Delsarte–Yudin bounds for 45 particles on the sphere S² with the soft-core repulsion 1/(1 + (r/0.8)⁶)

N = 45 classical particles lie on the unit sphere in ℝ³, and r is the chord between two. The energy E sums 1/(1 + (r/0.8)⁶) over all 990 pairs, and E₀ is its minimum. Particles may coincide.

Bounds are rounded outwards (lower ones down, upper ones up). Gaps and the slack on the trial come from the printed bounds, and shares of the slack are rounded so that they add up.

Write 1/(1 + (r/0.8)⁶) as f(t), with t = x·y = 1 − r²/2. The zonal polynomials of S² are P₁ = t, P₂ = (3t² − 1)/2, P₃ = (5t³ − 3t)/2, P₄ = (35t⁴ − 30t² + 3)/8, P₅ = (63t⁵ − 70t³ + 15t)/8, … By the addition theorem, each structure factor S_k = 1 + (2/45) Σ_pairs P_k(t) is a sum of squares. For h = Σ c_k P_k,
E = 1012.5 c₀ − 22.5 h(1) + Σ_pairs (f − h) + 22.5 Σ_(k≥1) c_k S_k,
so E₀ ≥ 1012.5 c₀ − 22.5 h(1) if h ≤ f and c₁, c₂, … ≥ 0. Numerically f = 0.191 + 0.413 P₁ + 0.377 P₂ + 0.197 P₃ + 0.0199 P₄ − 0.0777 P₅ − 0.0919 P₆ − 0.0587 P₇ + … The negative P₅ term rules out h = f.

Linear programs find h, and interval arithmetic proves h ≤ f. The dual optimum (uncertified) gives a particle w partners at each contact point t, and its first negative S_k shows the least degree worth trying next.
degree | t (w) with w ≥ 0.01 | f(t) | lower bound | next S_k ≤ −0.002 (k ≤ 30) | seconds
1 | −0.023 (44) | 0.03 | 29 | S₂ = −21 | 0.04
2 | −1 (11), 0.302 (33) | 0.004, 0.088 | 66.3 | S₃ = −23 | 0.06
3 | −0.611 (20.8), 0.468 (21.7), 1 (1.5) | 0.008, 0.179, 1 | 124.7 | S₄ = −11 | 0.05
4 | −1 (3), −0.52 (17.5), 0.385 (20.2), 1 (3.3) | 0.004, 0.009, 0.123, 1 | 134.13 | S₇ = −4.3 | 0.05
7 | −0.95 (4), −0.492 (16.7), 0.39 (20), 1 (3.3) | 0.004, 0.01, 0.126, 1 | 134.33 | S₈ = −3.4 | 0.05
9 | −0.995 (2.4), −0.696 (6.6), −0.422 (12), 0.392 (19.7), 1 (3.3) | 0.004, 0.007, 0.011, 0.127, 1 | 134.54 | S₁₄ = −1.3 | 0.07
14 | −1 (2.1), −0.902 (0.46), −0.687 (6.6), −0.42 (11.8), 0.392 (19.7), 1 (3.3) | 0.004, 0.005, 0.007, 0.011, 0.127, 1 | 134.54 | S₂₃ = −0.067 | 0.08
23 | −1 (2.1), −0.898 (0.46), −0.687 (6.6), −0.42 (11.8), 0.392 (19.7), 1 (3.3) | 0.004, 0.005, 0.007, 0.011, 0.127, 1 | 134.54 | – | 0.1

The best of 300 descents puts the particles on 12 sites, to within r = 0.02: 9 sites holding 4 and 3 sites holding 3. Between sites t runs from −0.998 to 0.508. Its S_k start 0.020, 0.019, 0.0071, 0.063, 0.59, 19, 0.14. Its verified energy gives 134.54 ≤ E₀ ≤ 135.84. Random positions average 189.51, so the correlation energy (the amount that the upper bound saves) is 53.67. Relative to the correlation energy, the gap is 199% at degree 1, 130% at 2, 21% at 3, 3.2% at 4, 2.8% at 7, 2.4% at 9, 2.4% at 14 and 2.4% at 23.

A short certificate is exactly
h = 0.15509 + 0.3279 P₁ + 0.2938 P₂ + 0.1608 P₃ + 0.0468 P₄ + 0.0075 P₇ + 0.0063 P₈ + 0.0018 P₉,
with h ≤ f proved on 25 subintervals. It has h(1) = 0.99999 against f(1) = 1, so E₀ ≥ 134.52. Its slack on the trial is 1.32. From unrounded values, the S_k supply 31.2% of that, including S₁ (11.1%), S₂ (9.8%) and S₄ (5.1%). The table shares out the rest, assigning the trial's pairs to the nearest local minimum of f − h.
t | P₁, P₂, P₃, P₄, P₇, P₈, P₉ | f | h | pairs | share of slack
−0.977 | −0.977, 0.932, −0.866, 0.782, −0.45, 0.325, −0.2 | 0.00422 | 0.00415 | 84 | 0.6%
−0.667 | −0.667, 0.167, 0.259, −0.427, −0.24, 0.316, −0.185 | 0.00702 | 0.00699 | 0 | 0%
−0.432 | −0.432, −0.22, 0.446, −0.172, −0.066, −0.227, 0.244 | 0.01104 | 0.01101 | 420 | 1.0%
0.392 | 0.392, −0.27, −0.437, −0.098, −0.034, −0.273, −0.172 | 0.12724 | 0.12724 | 423 | 67.2%
1 | 1, 1, 1, 1, 1, 1, 1 | 1.00000 | 0.99999 | 63 | under 0.1%

The same h gives E₀ ≥ 0.077545N² − 0.499995N for every N.
N | lower | trial's sites × occupancy | upper
43 | 121.88 | 3×5 + 7×4 | 124.03
44 | 128.12 | 1×5 + 6×4 + 5×3 | 130.02
45 | 134.52 | 9×4 + 3×3 | 135.84
46 | 141.08 | 2×5 + 6×4 + 4×3 | 143.34
47 | 147.79 | 1×6 + 5×5 + 4×4 | 150.52

Must particles come close? If all pairs have r ≥ r₀, h ≤ f is only needed there, and degree 30 gives E ≥ 134.59 for r₀ = 0.02, E ≥ 134.84 for r₀ = 0.05 and E ≥ 136.02 for r₀ = 0.1. The last exceeds the upper bound, so every ground state has a pair with r < 0.1.